One hole at infinite repulsion on a graph of six sites and seven bonds

Five electrons, at most one to a site, move with the hopping T for each spin, whose one-particle matrix is also called T. For this Hamiltonian H, enclose the lowest eigenvalue E₀, and compare it with the fully polarized states, for
  (a) T = (2c₁†c₂ + 2c₁†c₃ + 2c₂†c₄ + c₂†c₅ + 2c₃†c₄ + c₃†c₅ + 3c₅†c₆ + h.c.)
  (b) T = (c₁†c₂ + c₁†c₃ + 3c₂†c₄ + 3c₂†c₅ + 3c₃†c₄ + 3c₃†c₅ + 2c₅†c₆ + h.c.)
  (c) T = (c₁†c₂ + c₁†c₃ + 2c₂†c₄ + c₂†c₅ + 2c₃†c₄ + c₃†c₅ + c₅†c₆ + h.c.)
  (d) T = (2c₁†c₂ + 2c₁†c₃ + 2c₂†c₄ + c₂†c₅ + 2c₃†c₄ + c₃†c₅ + 2c₅†c₆ + h.c.)

Bounds are rounded outwards (lower ones down, upper ones up). Percentages come from the rounded numbers as printed.

(a) Split a state by the hole's site. Each hop maps one part unitarily onto another, so by Cauchy–Schwarz the energy is at least that of one particle whose amplitudes are the parts' norms, with every hopping negative (Nagaoka). For a positive vector, the least ratio of image to vector bounds that matrix from below. The negative hoppings map (17, 19, 19, 17, 16, 11) to (−76, −84, −84, −76, −71, −48), so E₀ ≥ −76/17 ≥ −4.4706.

Among polarized electrons the hole moves with −T. Here −T already has only negative hoppings, so a polarized state is a ground state. The amplitudes (6, 7, 7, 6, 6, 4) go to (−28, −30, −30, −28, −26, −18), and ⟨H⟩ = −984/222 = −164/37 ≤ −4.4324.

Hence −4.4706 ≤ E₀ ≤ −4.4324, a gap of 0.86% of the trial energy's depth below the spectrum's mean (at 0). Numerically (uncertified) E₀ ≈ −4.4367, so the lower bound has 89% of the slack.

(b) The negative hoppings map (6, 18, 18, 17, 19, 6) to (−36, −114, −114, −108, −120, −38), so E₀ ≥ −108/17 ≥ −6.3530.

Here −T already has only negative hoppings, so a polarized state is a ground state. The amplitudes (1, 3, 3, 3, 3, 1) go to (−6, −19, −19, −18, −20, −6), and ⟨H⟩ = −240/38 = −120/19 ≤ −6.3157.

Hence −6.3530 ≤ E₀ ≤ −6.3157, a gap of 0.59% of the trial energy's depth below the spectrum's mean (at 0). Numerically E₀ ≈ −6.3246, so the lower bound has 76% of the slack.

(c) The negative hoppings map (8, 14, 14, 16, 9, 3) to (−28, −49, −49, −56, −31, −9), so E₀ ≥ −7/2 = −3.5.

Here −T already has only negative hoppings, so a polarized state is a ground state. The amplitudes (3, 5, 5, 6, 3, 1) go to (−10, −18, −18, −20, −11, −3), and ⟨H⟩ = −366/105 = −122/35 ≤ −3.4857.

Hence −3.5 ≤ E₀ ≤ −3.4857, a gap of 0.41% of the trial energy's depth below the spectrum's mean (at 0). Numerically E₀ ≈ −3.4898, so the lower bound has 71% of the slack.

(d) The negative hoppings map (12, 13, 13, 12, 8, 4) to (−52, −56, −56, −52, −34, −16), so E₀ ≥ −13/3 ≥ −4.3334.

Here −T already has only negative hoppings, so a polarized state is a ground state. The amplitudes (7, 8, 8, 7, 5, 2) go to (−32, −33, −33, −32, −20, −10), and ⟨H⟩ = −1096/255 ≤ −4.2980.

Hence −4.3334 ≤ E₀ ≤ −4.2980, a gap of 0.82% of the trial energy's depth below the spectrum's mean (at 0). Numerically E₀ ≈ −4.3070, so the lower bound has 75% of the slack.